Two-electron density-matrix bounds for 1,2,4-trioxolane (C₂H₄O₃), (6e, 6o)

The model geometry is C2, with these bond lengths in Å: C1–O1, C2–O1 1.41; C1–O3, C2–O2 1.40; O2–O3 1.42; C1–H1, C2–H4 1.09; C1–H2, C2–H3 1.10. Angles: C2–O1–C1 105°, O3–C1–O1 106°, H1–C1–O1 111°, H2–C1–O1 109°. Dihedrals: H1–C1–O1–C2 −130°, H2–C1–O1–C2 107°, C2–O1–C1–O3 about −14°. H is the Coulomb Hamiltonian of 6 electrons in the 6 natural orbitals of a ¹A CASSCF/cc-pVDZ solution, with 17 inner orbitals (9 a, 8 b) kept full. This finite model is defined by its integrals in double precision, and its lower bounds say nothing about the continuum.

Orbitals (C2 labels; main atomic weights):
1 (a): σ(C2–O2, C1–O3); O2/O3 2p 65%, C 2p 25%
2 (b): σ(C2–O2, C1–O3); O2/O3 2p 58%, C 2p 30%
3 (a): σ(O2–O3); O2/O3 2p 95%
4 (b): σ*(O2–O3); O2/O3 2p 85%, O2/O3 2s 11%
5 (b): σ*(C2–O2, C1–O3); C 2p 40%, O2/O3 2p 29%
6 (a): σ*(C2–O2, C1–O3); C 2p 41%, O2/O3 2p 21%, non-valence 13%

The determinant Φ with occupations |222000⟩ lies at −302.5425 hartree. E is H's lowest singlet eigenvalue, in millihartree (mEh) from there, and −E will be called the correlation energy. How closely does each positivity condition bound E, and what does it forbid?

Energy bounds are rounded outwards (lower ones down, upper ones up). The gaps and percentages that follow come from the printed numbers, and are rounded down where marked ≥.

⟨H⟩ is linear in the one- and two-electron density matrices (the moments), so its minimum under conditions that every state obeys is a lower bound, here certified in interval arithmetic. The minimizing moments are called the optimum. With annihilators a, occupations n = a†a and their total N, ⟨B†B⟩ ≥ 0 for any linear combination B of monomials aa (D), a†a† (Q) or a†a (G). For aaa (T1) or a†aa (T2), the three-electron terms cancel in ⟨B†B + BB†⟩ ≥ 0. The moments are spin-invariant, and obey the sum rules ⟨X(N − 6)⟩ = ⟨XS_z⟩ = 0 for X = 1 or a†a. So the 6 electrons form 6 singlet and 9 triplet pairs, as do the 6 holes. The 201 distinct moments fill blocks of these sizes.
operators | A | B
D, Q, spin 0 | 12 | 9
D, Q, spin 1 | 6 | 9
G, spin 0 | 18 | 18
G, spin 1 | 18 | 18
T1, spin 1/2 | 35 | 35
T1, spin 3/2 | 10 | 10
T2, spin 1/2 | 108 | 108
T2, spin 3/2 | 45 | 45

H couples Φ by V = 238 mEh to a function with occupations |220200⟩ that lies Δ = 1342 above it, so those two alone reach about Δ/2 − √(V² + Δ²/4) = −41. Full CI (92 ¹A functions) gives a state Ψ with the leading weights |222000⟩ 0.949, |220200⟩ 0.023, |112011⟩ 0.0087, |121110⟩ 0.0041, |211101⟩ 0.0035, |202020⟩ 0.0029 and occupations 1.978, 1.976, 1.943, 0.057, 0.024, 0.022. Ψ proves E ≤ −100.854 and is numerically exact, so a lower bound's gap to that is its own slack. Among cheaper upper bounds, CISD (30 functions) gives −97.7, CISDT (62 functions) gives −97.9 and CISDTQ (87 functions) gives −100.829.

In the ladder, Pauli caps each spin orbital at one electron. An eigenvalue is the least value of a condition's mean square over B with coefficients of norm 1, and the last column has those below −10⁻⁵ of the next two conditions, at each optimum.
conditions | E ≥ | gap | gap over −E | seconds | eigenvalues
D | −2837 | 2736.146 | 2713% | 0.02 | Q −2.0, G −6.0
D+Pauli | −2108 | 2007.146 | 1990% | 0.02 | Q −1.0, G −3.0
DQ | −333 | 232.146 | 230% | 0.02 | G −0.34, T1 −0.15
DG | −107.46 | 6.606 | 6.6% | 0.03 | Q −0.025, T1 −0.020
DQG | −105.70 | 4.846 | 4.8% | 0.04 | T1 −0.0042, T2 −0.0063
DQG+T1 | −102.182 | 1.328 | 1.3% | 0.09 | T2 −0.00089
DQG+T2 | −101.109 | 0.255 | 0.25% | 0.4 | –
DQG+T1+T2 | −101.108 | 0.254 | 0.25% | 0.4 | –

D alone lets orbital 1 [σ(C2–O2, C1–O3)] hold 2.84 electrons, and Pauli closes 27% of the D gap.

The D+Pauli optimum violates Q, for example on orbitals 1, 2 [σ(C2–O2, C1–O3)]. Take B₁ = a†₁↑a†₁↓ and B₂ = a†₂↑a†₂↓.
rounded mean of | Ψ | D+Pauli
B₁†B₁ = (1−n₁↑)(1−n₁↓) = 1 − n₁↑ − n₁↓ + n₁↑n₁↓ | 0.004 | 0.277
B₂†B₂ = (1−n₂↑)(1−n₂↓) = 1 − n₂↑ − n₂↓ + n₂↑n₂↓ | 0.005 | −0.090
B₁†B₂ = a₁↓a₁↑a†₂↑a†₂↓ = a†₂↑a†₂↓a₁↓a₁↑ | 0.005 | −1.003
The last column's −0.090 for B₂ is already impossible, and the cross term makes it worse. For B = B₁ + B₂, ⟨B†B⟩ = 0.277 − 0.090 − 2×1.003 = −1.819, against 0.019 in Ψ. In all, Q closes 88% of the D+Pauli gap. Imposing this 2×2 block alone gives E ≥ −1745, or 20% of the gain from Q. All of Q on these 2 orbitals gives E ≥ −1342, or 43% of that gain.

The DQ optimum violates G, for example on orbitals 2 [σ(C2–O2, C1–O3)], 3 [σ(O2–O3)], 4 [σ*(O2–O3)] and 6 [σ*(C2–O2, C1–O3)]. Take B₁ = a†₄↓a₃↓, B₂ = a†₆↑a₂↑ and B₃ = a†₃↑a₄↑.
rounded mean of | Ψ | DQ
B₁†B₁ = n₃↓(1−n₄↓) = n₃↓ − n₃↓n₄↓ | 0.971 | 0.942
B₂†B₂ = n₂↑(1−n₆↑) = n₂↑ − n₂↑n₆↑ | 0.983 | 0.942
B₃†B₃ = (1−n₃↑)n₄↑ = n₄↑ − n₃↑n₄↑ | 0.028 | 0.058
B₁†B₂ = a†₃↓a₄↓a†₆↑a₂↑ = −a†₃↓a†₆↑a₄↓a₂↑ | −0.005 | 0.000
B₁†B₃ = a†₃↓a₄↓a†₃↑a₄↑ = a†₃↑a†₃↓a₄↓a₄↑ | −0.153 | −0.270
B₂†B₃ = a†₂↑a₆↑a†₃↑a₄↑ = −a†₂↑a†₃↑a₆↑a₄↑ | 0.022 | 0.234
For B = B₁ − B₂ + 3B₃, the last column gives ⟨B†B⟩ = 0.942 + 0.942 + 9×0.058 − 2×0.000 − 6×0.270 − 6×0.234 = −0.618, against 1.166 in Ψ. In all, G closes 98% of the DQ gap. Imposing this 3×3 block alone gives E ≥ −317, or 7.0% of the gain from G. All of G on these 4 orbitals gives E ≥ −300.9, or 14% of that gain.

The DG optimum violates Q, for example on orbitals 2 [σ(C2–O2, C1–O3)], 3 [σ(O2–O3)] and 4 [σ*(O2–O3)]. Take B₁ = a†₄↑a†₄↓, B₂ = a†₃↑a†₃↓ and B₃ = a†₂↑a†₂↓.
rounded mean of | Ψ | DG
B₁†B₁ = (1−n₄↑)(1−n₄↓) = 1 − n₄↑ − n₄↓ + n₄↑n₄↓ | 0.967 | 0.967
B₂†B₂ = (1−n₃↑)(1−n₃↓) = 1 − n₃↑ − n₃↓ + n₃↑n₃↓ | 0.024 | 0.025
B₃†B₃ = (1−n₂↑)(1−n₂↓) = 1 − n₂↑ − n₂↓ + n₂↑n₂↓ | 0.005 | 0.003
B₁†B₂ = a₄↓a₄↑a†₃↑a†₃↓ = a†₃↑a†₃↓a₄↓a₄↑ | −0.153 | −0.158
B₁†B₃ = a₄↓a₄↑a†₂↑a†₂↓ = a†₂↑a†₂↓a₄↓a₄↑ | −0.011 | −0.033
B₂†B₃ = a₃↓a₃↑a†₂↑a†₂↓ = a†₂↑a†₂↓a₃↓a₃↑ | 0.002 | −0.008
For B = B₁ + 4B₂ + 4B₃, the last column gives ⟨B†B⟩ = 0.967 + 16×0.025 + 16×0.003 − 8×0.158 − 8×0.033 − 32×0.008 = −0.369, against 0.183 in Ψ. In all, Q closes 27% of the DG gap. Imposing this 3×3 block alone gives E ≥ −107.07, or 22% of the gain from Q. All of Q on these 3 orbitals gives E ≥ −107.06, or 23% of that gain.

The DQG optimum violates T1, for example on orbitals 2 [σ(C2–O2, C1–O3)], 3 [σ(O2–O3)], 4 [σ*(O2–O3)] and 6 [σ*(C2–O2, C1–O3)]. Take B₁ = a₆↑a₃↓a₃↑ and B₂ = a₄↑a₃↑a₂↓ (braces are anticommutators).
rounded mean of | Ψ | DQG
{B₁†, B₁} = n₃↑n₃↓n₆↑ + (1−n₃↑)(1−n₃↓)(1−n₆↑) = 1 − n₃↑ − n₃↓ − n₆↑ + n₃↑n₃↓ + n₃↑n₆↑ + n₃↓n₆↑ | 0.0326 | 0.0317
{B₂†, B₂} = n₂↓n₃↑n₄↑ + (1−n₂↓)(1−n₃↑)(1−n₄↑) | 0.0009 | 0.0000
{B₁†, B₂} = −[n₃↑ + (1−n₃↑)]a†₃↓a†₆↑a₄↑a₂↓ = −a†₃↓a†₆↑a₄↑a₂↓ | −0.0031 | −0.0058
In the last column B₂ has a mean square of about zero, which by Cauchy–Schwarz leaves no room for such a cross term. For B = B₁ + 4B₂, ⟨B†B + BB†⟩ = 0.0317 + 16×0.0000 − 8×0.0058 = −0.0147, against 0.0222 in Ψ. In all, T1 closes 73% of the DQG gap. Imposing this 2×2 block alone gives E ≥ −105.63, or 2.0% of the gain from T1. All of T1 on these 4 orbitals gives E ≥ −105.33, or 11% of that gain.

The DQG optimum violates T2, for example on orbitals 1 [σ(C2–O2, C1–O3)], 3 [σ(O2–O3)], 4 [σ*(O2–O3)] and 5 [σ*(C2–O2, C1–O3)]. Take B₁ = a†₄↓a₄↑a₁↓ and B₂ = a†₅↑a₄↑a₃↑.
rounded mean of | Ψ | DQG
{B₁†, B₁} = n₁↓n₄↑(1−n₄↓) + (1−n₁↓)(1−n₄↑)n₄↓ = n₄↓ + n₁↓n₄↑ − n₁↓n₄↓ − n₄↑n₄↓ | 0.0035 | 0.0019
{B₂†, B₂} = n₃↑n₄↑(1−n₅↑) + (1−n₃↑)(1−n₄↑)n₅↑ | 0.0012 | 0.0000
{B₁†, B₂} = −[n₄↑ + (1−n₄↑)]a†₁↓a†₅↑a₄↓a₃↑ = −a†₁↓a†₅↑a₄↓a₃↑ | −0.0004 | −0.0025
In the last column B₂ has a mean square of about zero, which by Cauchy–Schwarz leaves no room for such a cross term. For B = B₁ + B₂, ⟨B†B + BB†⟩ = 0.0019 + 0.0000 − 2×0.0025 = −0.0031, against 0.0039 in Ψ. In all, T2 closes 95% of the DQG gap. Imposing this 2×2 block alone gives E ≥ −105.58, or 2.6% of the gain from T2. All of T2 on these 4 orbitals gives E ≥ −104.36, or 29% of that gain.

T2 closes 81% of the DQG+T1 gap. Its eigenvalue −0.00089 at that optimum belongs to B = 0.69 n₄↑a₃↑ + 0.49 a†₄↓a₄↑a₃↓ − 0.23 n₃↓a₃↑ + 0.21 n₄↓a₃↑ − 0.18 a†₃↓a₄↓a₄↑ + …

The optima's moments, here and above, are uncertified. In this selection, n with no arrow counts both spins, and S is an orbital's spin.
rounded mean of | Ψ | DQG+T1+T2 | DQG+T1 | DQG | DQ
n₁ | 1.978 | 1.977 | 1.977 | 1.975 | 1.883
n₂ | 1.976 | 1.976 | 1.975 | 1.974 | 1.883
n₃ | 1.943 | 1.943 | 1.941 | 1.940 | 1.883
n₄ | 0.057 | 0.058 | 0.059 | 0.060 | 0.117
n₅ | 0.024 | 0.024 | 0.025 | 0.026 | 0.117
n₆ | 0.022 | 0.022 | 0.023 | 0.024 | 0.117
a†₄↑a†₄↓a₃↓a₃↑ | −0.153 | −0.152 | −0.155 | −0.157 | −0.270
a†₅↑a†₅↓a₂↓a₂↑ | −0.054 | −0.055 | −0.057 | −0.059 | −0.261
a†₆↑a†₆↓a₁↓a₁↑ | −0.047 | −0.047 | −0.048 | −0.049 | −0.261
S₅·S₆ | −0.007 | −0.007 | −0.007 | −0.006 | 0.010
S₁·S₂ | −0.007 | −0.007 | −0.007 | −0.006 | 0.011

So −101.108 ≤ E ≤ −100.854. CISD provably holds at least 97.7/105.70 ≥ 92.4% of the correlation energy by DQG, and 97.7/101.108 ≥ 96.6% by DQG+T1+T2.